Two proposed lower bounds for masses 2, 1 and ∞ and charges −1, −1/2 and 8

In the 3D continuum (ħ = 1), three particles with masses 2, 1 and ∞ and charges −1, −1/2 and 8 have
H = p₁²/4 + p₂²/2 + 1/(2r₁₂) − 8/r₁₃ − 4/r₂₃.
E is the bottom of the spectrum, with particle 3 fixed.
Test these claims.
(a) In the bare ground state ⟨r₁₂⟩ = 0.38975, so Cauchy–Schwarz bounds 1/(2r₁₂) by (1/2)/0.38975 times its projector, and E ≥ −72 + (1/2)/0.38975.
(b) The state exp(−16r₁₃ − 4r₂₃) minimizes the rest of H, and any change to it costs energy, so adding its repulsion gives E ≥ −72 + (1/2)·3.712.

Final and intermediate bounds are rounded outwards (lower ones down, upper ones up), with their coefficients rounded in the safe direction. Gaps come from the printed bounds.

1. A trial state. Any state's mean energy bounds E from above. Put r₁₂ = x + y, r₁₃ = x + z, r₂₃ = y + z, with volume r₁₂r₁₃r₂₃ dx dy dz. For the weight exp(−αx − βy − γz), let Π = αβγ. In units of 1/Π³, the overlap (the integral of 1) is 2(α + β + γ)(αβ + αγ + βγ) − 4Π, and the integral of 1/r₁₂ is 2α²β² + (α + β + γ)Π. By parts, ψ = e^(−F) has ⟨p²⟩ = ⟨∇²F⟩/2. Take ψ = exp(−9r₁₃/2 − r₂₃).
ψ² has (α, β, γ) = (9, 2, 11), Π = 198 and overlap 2·22·139 − 4·198 = 5324. 1/r₁₂ gives 2·18² + 4356 = 5004, 1/r₁₃ gives 2·99² + 4356 = 23958 and 1/r₂₃ gives 2·22² + 4356 = 5324.
Then p₁² gives (9/2)·23958 = 107811 and p₂² gives 5324. The kinetic energy is (1/4)·107811 + (1/2)·5324 = 118459/4 and the net attraction is −(1/2)·5004 + 8·23958 + 4·5324 = 210458.
Multiplying the exponents by λ gives ⟨H⟩ ≤ 5.5625λ² − 39.5300λ. At λ ≈ 3.553, E ≤ −39.5300²/(4·5.5625) ≤ −70.230.

2. A bound that holds. Without 1/(2r₁₂) the ground state is exp(−16r₁₃ − 4r₂₃), at −64 − 8 = −72, and the next level is 6 higher. The bare ground state has ⟨r₁₂⟩ = 3/32 + 3/8 − (3·16² + 7·16·4 + 3·4²)/(2·20³) = 0.38975, so by Cauchy–Schwarz 1/(2r₁₂) is at least (1/2)/0.38975 times its projector. That lifts this one state and leaves the next level where it is.
E ≥ −72 + min((1/2)/0.38975, 6) ≥ −70.718.

3. The claims.
(a) comes to −70.718 (rounded down), and is sound. States orthogonal to the bare one get no repulsion from the projector, and start 6 higher, which is at least (1/2)/0.38975 ≈ 1.283.
(b) comes to −70.144, and is false: the trial state lies at least 0.086 below it. A small change costs only at second order, and lowers the repulsion at first order. First-order perturbation theory is an upper bound.

Result: −70.718 ≤ E ≤ −70.230. Relative to the trial state's total binding, 70.230, the gaps are 0.69% (Bazley) and 0.69% (claim (a)).